A moment bootstrap for the spinless t–V model on a chain with triangles, pentagons and four sites per cell at n = 1/2

Spinless fermions move on an infinite one-dimensional lattice with sites A, B, C and D in each cell. Each cell's bonds, with the far end's cell offset in brackets, are of four types:
  α: A–C, B–D
  β: A–D, B–C
  γ: C–D
  δ: A–C(1), B–D(1)
Coordination numbers are 3 for A and B, and 4 for C and D.

  H = Σ_bonds [−t T_ij + V q_i q_j],

with T_ij = c†_i c_j + h.c. and q_i = n_i − ½. Here t = 1 and V = 2. There are n = 1/2 fermions per site, or 2 per cell, and e is the ground-state energy per site. Which families of operators raise the lower bound on e most?

Bounds on e are rounded outwards (lower ones down, upper ones up), and a tiny safety margin can shift even round values. Gaps and percentages come from the rounded bounds.

For any operators O_a, the matrix ⟨O_a† O_b⟩ is positive semidefinite. The expectation values (moments) of a ground state averaged over the symmetries of H obey this. So the least energy of all symmetric moments that do, and that have the given density, is a lower bound, which a sum of squares certifies. Sites are named by position, so B1 is site B of cell 1. The equations of motion
  [c(A0), H] = −[c(C0) + c(D0) + c(C1)] + 2 [q(C0) + q(D0) + q(C1)] c(A0),
  [c(C1), H] = −[c(A0) + c(A1) + c(B1) + c(D1)] + 2 [q(A0) + q(A1) + q(B1) + q(D1)] c(C1)
suggest which O to try.

Positive density matrices on single bonds, kept throughout, give e ≥ −2.6251. At that optimum the amplitudes g = ⟨c†_i c_j⟩ around site C have Σg² = 4 × 0.500² ≈ 1.000, above Pauli's limit ⟨n⟩(1 − ⟨n⟩) = 0.500 × 0.500 ≈ 0.250. Operators are taken from windows: those of radius 0 to 5, counted in bonds, around the sites A0 C1 hold 2, 7, 12, 16, 20 and 24 sites. Taking as O every c_i and c†_i in the largest window gives −1.6990. With windows of radius 0, 1, 2, 3 and 5 this bound is −2.6251, −1.7218, −1.7040, −1.7003 and −1.6990.

Upper bounds come from trial states. Uncorrelated sites, filled at random, have energy 0. A Hartree–Fock state with about equal densities on equivalent sites gives e ≤ −1.0657. A matrix-product state of bond dimension 16 gives e ≤ −1.0864. A gap is the distance from a lower bound to −1.0864, relative to the energy 1.0864 gained over the uncorrelated sites.

Each round now tries every remaining family and keeps the best. One-site operators fill the window of radius 3, and the others that of radius 2, which has 17 bonds. Here a pair i, j is a bond; a triple i, j, k is any three connected sites; l is two bonds from i. Adjoints are included. The 6-site ρ is the density matrix of the sites A0 B0 C0 D0 C1 D1. A ground state also has ⟨[H, O]⟩ = 0, which is tried for number-conserving O of low degree whose equation needs no new moments. Trials above a size limit were skipped. Each entry is the rise of the rounded lower bound, in percent of the distance 0.6126 from −1.6990 to the upper bound, and 0 stands for anything under 0.05.
family | new moments at first | round 1 | round 2 | round 3 | round 4
{n_i, c†_i c_j} | 176 | 87.5 | 0.3 | 0.2 | 0.2
c_i c_j | 48 | 42.7 | 0 | 0 | 0
q_i c_j | 345 | 93.9 | kept | kept | kept
q_i q_j | 44 | 47.6 | 0 | 0 | 0
c†_i c_j c_k | 1463 | 0 | not tried | not tried | not tried
c_i c_j c_k | 258 | 47.6 | 0.4 | 0.1 | 0
c†_i c_l | 187 | 0 | 0 | 0 | 0
q_i c_l | 611 | 69.8 | 3.3 | kept | kept
6-site ρ | 250 | 91.0 | 2.6 | 0.5 | kept
⟨[H, O]⟩ = 0 | 0 | no equations | 0.2 | 0 | 0
Most of what 6-site ρ offered in round 1 is also supplied by q_i c_j. Most of what {n_i, c†_i c_j} offered in round 1 is also supplied by q_i c_j.

In the ladder each row adds to those above it. The last columns are some uncertified means at one optimum. Sums and limits use their unrounded values.
added | moments | largest matrix | seconds for this solve alone | lower bound | gap | T_ij on α | T_ij on β | T_ij on γ | q_i q_j on γ | T_ij on δ | Σg² | Pauli's limit
bonds only | 10 | 2 | <0.1 | −2.6251 | 142% | 1.000 | 1.000 | 1.000 | −0.250 | 1.000 | 1.000 | 0.250
c_i | 50 | 24 | <0.1 | −1.6990 | 56% | 0.438 | 0.438 | 0.324 | −0.250 | 0.610 | 0.215 | 0.250
q_i c_j | 395 | 58 | 0.2 | −1.1240 | 3.5% | 0.413 | 0.413 | 0.247 | 0.023 | 0.539 | 0.173 | 0.240
q_i c_l | 1270 | 108 | 2 | −1.1039 | 1.6% | 0.421 | 0.421 | 0.254 | 0.029 | 0.525 | 0.174 | 0.234
6-site ρ | 1428 | 108 | 2 | −1.1008 | 1.3% | 0.424 | 0.424 | 0.255 | 0.031 | 0.526 | 0.175 | 0.234
{n_i, c†_i c_j} | 1533 | 108 | 3 | −1.0995 | 1.2% | 0.427 | 0.427 | 0.258 | 0.031 | 0.522 | 0.176 | 0.232

From the bound −1.0995 after round 4, leaving out c_i costs 0.0301; q_i c_j costs 0.0107; q_i c_l costs 0.0071; 6-site ρ costs 0.0034; {n_i, c†_i c_j} costs 0.0013.

The gap 0.0131 of the best bound splits among the terms of H by the difference of their uncertified means:
term | coefficient per site | mean in the bound | in the best trial state | part of the gap
T_ij on α bonds | −0.5 | 0.4266 | 0.4470 | −0.0102
q_i q_j on α bonds | 1 | −0.1118 | −0.1058 | 0.0060
T_ij on β bonds | −0.5 | 0.4266 | 0.4470 | −0.0102
q_i q_j on β bonds | 1 | −0.1118 | −0.1058 | 0.0060
T_ij on γ bonds | −0.25 | 0.2584 | 0.2839 | −0.0064
q_i q_j on γ bonds | 0.5 | 0.0310 | 0.0245 | −0.0033
T_ij on δ bonds | −0.5 | 0.5218 | 0.4910 | 0.0154
q_i q_j on δ bonds | 1 | −0.1393 | −0.1235 | 0.0158

Result: −1.0995 ≤ e ≤ −1.0864, a gap of 1.2%. The best mean-field energy found, −1.0657, is too high by 0.0207 to 0.0338.